An expectation value from energy bounds for a well with exponential walls

(a) A particle on the line has H = −d²/dx² + V with V = (1/4)e^(−3x) + 9e^(2x) (ħ²/2m = 1). E₀ is its lowest energy. Enclose ⟨e^(2x)⟩₀, the average in the eigenstate of energy E₀.
(b) As in (a), with V = (1/2)e^(−3x) + 9e^(2x).
(c) As in (a), with V = e^(−3x) + 9e^(2x).

Bounds are rounded outwards (lower ones down, upper ones up). Gaps and percentages come from the rounded numbers as printed.

(a) Put y = e^(−x) > 0, so that y′ = −y and V = y³/4 + 9/y².

If H + λO ≥ e, then E₀ + λ⟨O⟩₀ ≥ e. With an upper bound on E₀, each sign of λ bounds ⟨O⟩₀ from one side. Here O = 1/y². Take ψ = φ = y^(13/3) e^(−7y/3), so that ψ′/φ = 7y/3 − 13/3. Averaging over the normalized φ², ⟨yⁿ⁺¹⟩/⟨yⁿ⟩ = (3n + 26)/14, so ⟨1/y²⟩ = 49/115, ⟨y⟩ = 13/7, ⟨y²⟩ = 377/98 and ⟨y³⟩ = 3016/343. Then
  kinetic = ⟨49y²/9 − 182y/9 + 169/9⟩ = 377/18 − 338/9 + 169/9 = 13/6
  potential = ⟨y³/4 + 9/y²⟩ = 754/343 + 441/115 = 237973/39445
and E₀ ≤ 13/6 + 237973/39445 < 8.20. That decimal is used below.

For real W(x), integrating ‖ψ′ + Wψ‖² by parts gives H = A†A + U, with A = d/dx + W and U = V + W′ − W². As A†A ≥ 0, H ≥ inf U, and a number lies under U if the difference can be written with no negative term.

With λ = 4, V becomes y³/4 + 13/y². For W = −34y/25 + 28/25 + 76/(25y),
  W′ = 34y/25 + 76/(25y) and W² = 1156y²/625 − 1904y/625 − 4384/625 + 4256/(625y) + 5776/(625y²)
  U = y³/4 − 1156y²/625 + 2754y/625 + 4384/625 − 2356/(625y) + 2349/(625y²)
  y²(U − 189/20) = y⁵/4 − 1156y⁴/625 + 2754y³/625 − 6089y²/2500 − 2356y/625 + 2349/625 = (y − 3/2)²[(y − 8/3)²(y/4 + 1753/7500) + 139y/10000 + 28/3375] + 17y²/5000 + 121y/8000 ≥ 0
so H + 4O ≥ 189/20 = 9.45. Hence ⟨O⟩₀ ≥ (189/20 − 8.2)/4 = 5/16 > 0.312.

With λ = −4, V becomes y³/4 + 5/y². For W = −5y/4 + 3/4 + 81/(40y),
  W′ = 5y/4 + 81/(40y) and W² = 25y²/16 − 15y/8 − 9/2 + 243/(80y) + 6561/(1600y²)
  U = y³/4 − 25y²/16 + 25y/8 + 9/2 − 81/(80y) + 1439/(1600y²)
  y²(U − 309/50) = y⁵/4 − 25y⁴/16 + 25y³/8 − 42y²/25 − 81y/80 + 1439/1600 = (y − 1)²[(1/4)y(y − 5/2)² + (3/16)(y − 13/6)² + 11/4800] + y/400 + 27/1600 ≥ 0
so H − 4O ≥ 309/50 = 6.18. Hence ⟨O⟩₀ ≤ (309/50 − 8.2)/(−4) = 101/200 = 0.505.

So 0.312 ≤ ⟨e^(2x)⟩₀ ≤ 0.505, a gap of 61% of the observable's standard deviation (0.317). Numerically (uncertified) ⟨e^(2x)⟩₀ ≈ 0.3997. On the same scale the lower bound misses it by 28%, and the upper by 33%.

(b) Put y = e^(−x) > 0, so that y′ = −y and V = y³/2 + 9/y².

Take ψ = φ = y⁵ e^(−3y), so that ψ′/φ = 3y − 5. Averaging over the normalized φ², ⟨yⁿ⁺¹⟩/⟨yⁿ⟩ = (n + 10)/6, so ⟨1/y²⟩ = 1/2, ⟨y⟩ = 5/3, ⟨y²⟩ = 55/18 and ⟨y³⟩ = 55/9. Then
  kinetic = ⟨9y² − 30y + 25⟩ = 55/2 − 50 + 25 = 5/2
  potential = ⟨y³/2 + 9/y²⟩ = 55/18 + 9/2 = 68/9
and E₀ ≤ 5/2 + 68/9 = 181/18 < 10.056.

With λ = 4, V becomes y³/2 + 13/y². For W = −7y/4 + 6/5 + 31/(10y),
  W′ = 7y/4 + 31/(10y) and W² = 49y²/16 − 21y/5 − 941/100 + 186/(25y) + 961/(100y²)
  U = y³/2 − 49y²/16 + 119y/20 + 941/100 − 217/(50y) + 339/(100y²)
  y²(U − 293/25) = y⁵/2 − 49y⁴/16 + 119y³/20 − 231y²/100 − 217y/50 + 339/100 = (y − 5/4)²[(y − 9/4)²(y/2 + 263/656) + (3/82)(y − 49/40)²] + (1/32)(y − 2)² + 3y/12800 + 811/102400 ≥ 0
so H + 4O ≥ 293/25 = 11.72. Hence ⟨O⟩₀ ≥ (293/25 − 181/18)/4 = 749/1800 > 0.416.

With λ = −4, V becomes y³/2 + 5/y². For W = −8y/5 + 4/5 + 41/(20y),
  W′ = 8y/5 + 41/(20y) and W² = 64y²/25 − 64y/25 − 148/25 + 82/(25y) + 1681/(400y²)
  U = y³/2 − 64y²/25 + 104y/25 + 148/25 − 123/(100y) + 319/(400y²)
  y²(U − 189/25) = y⁵/2 − 64y⁴/25 + 104y³/25 − 41y²/25 − 123y/100 + 319/400 = (y − 2)²[(1/2)y(y − 4/5)² + (6/25)(y − 5/6)² + 1/3900] + (147/1300)(y − 15/14)² ≥ 0
so H − 4O ≥ 189/25 = 7.56. Hence ⟨O⟩₀ ≤ (189/25 − 181/18)/(−4) = 1123/1800 < 0.624.

So 0.416 ≤ ⟨e^(2x)⟩₀ ≤ 0.624, a gap of 56% of the observable's standard deviation (0.374). Numerically (uncertified) ⟨e^(2x)⟩₀ ≈ 0.5068. On the same scale the lower bound misses it by 24%, and the upper by 31%.

(c) Put y = e^(−x) > 0, so that y′ = −y and V = y³ + 9/y².

Take ψ = φ = y⁵ e^(−7y/2), so that ψ′/φ = 7y/2 − 5. Averaging over the normalized φ², ⟨yⁿ⁺¹⟩/⟨yⁿ⟩ = (n + 10)/7, so ⟨1/y²⟩ = 49/72, ⟨y⟩ = 10/7, ⟨y²⟩ = 110/49 and ⟨y³⟩ = 1320/343. Then
  kinetic = ⟨49y²/4 − 35y + 25⟩ = 55/2 − 50 + 25 = 5/2
  potential = ⟨y³ + 9/y²⟩ = 1320/343 + 49/8 = 27367/2744
and E₀ ≤ 5/2 + 27367/2744 = 34227/2744 < 12.48. That decimal is used below.

With λ = 4, V becomes y³ + 13/y². For W = −7y/3 + 3/2 + 3/y,
  W′ = 7y/3 + 3/y and W² = 49y²/9 − 7y − 47/4 + 9/y + 9/y²
  U = y³ − 49y²/9 + 28y/3 + 47/4 − 6/y + 4/y²
  y²(U − 73/5) = y⁵ − 49y⁴/9 + 28y³/3 − 57y²/20 − 6y + 4 = (y − 2)²[y(y − 7/6)² + (8/9)(y − 65/64)² + 121/32256] + (289/1260)(y − 20/17)² ≥ 0
so H + 4O ≥ 73/5 = 14.6. Hence ⟨O⟩₀ ≥ (73/5 − 12.48)/4 = 53/100 = 0.53.

With λ = −4, V becomes y³ + 5/y². For W = 13/(6y) − 17y/12,
  W′ = 17y/12 + 13/(6y) and W² = 289y²/144 − 221/36 + 169/(36y²)
  U = y³ − 289y²/144 + 17y/12 + 221/36 + 13/(6y) + 11/(36y²)
  y²(U − 103/12) = y⁵ − 289y⁴/144 + 17y³/12 − 22y²/9 + 13y/6 + 11/36 = y(y − 4/3)²(y² + 95y/144 + 151/108) + (1/9)(y − 3/2)² + 7y/486 + 1/18 ≥ 0
so H − 4O ≥ 103/12 > 8.583. Hence ⟨O⟩₀ ≤ (103/12 − 12.48)/(−4) = 1169/1200 < 0.975.

So 0.530 ≤ ⟨e^(2x)⟩₀ ≤ 0.975, a gap of 101% of the observable's standard deviation (0.442). Numerically (uncertified) ⟨e^(2x)⟩₀ ≈ 0.6453. On the same scale the lower bound misses it by 26%, and the upper by 75%.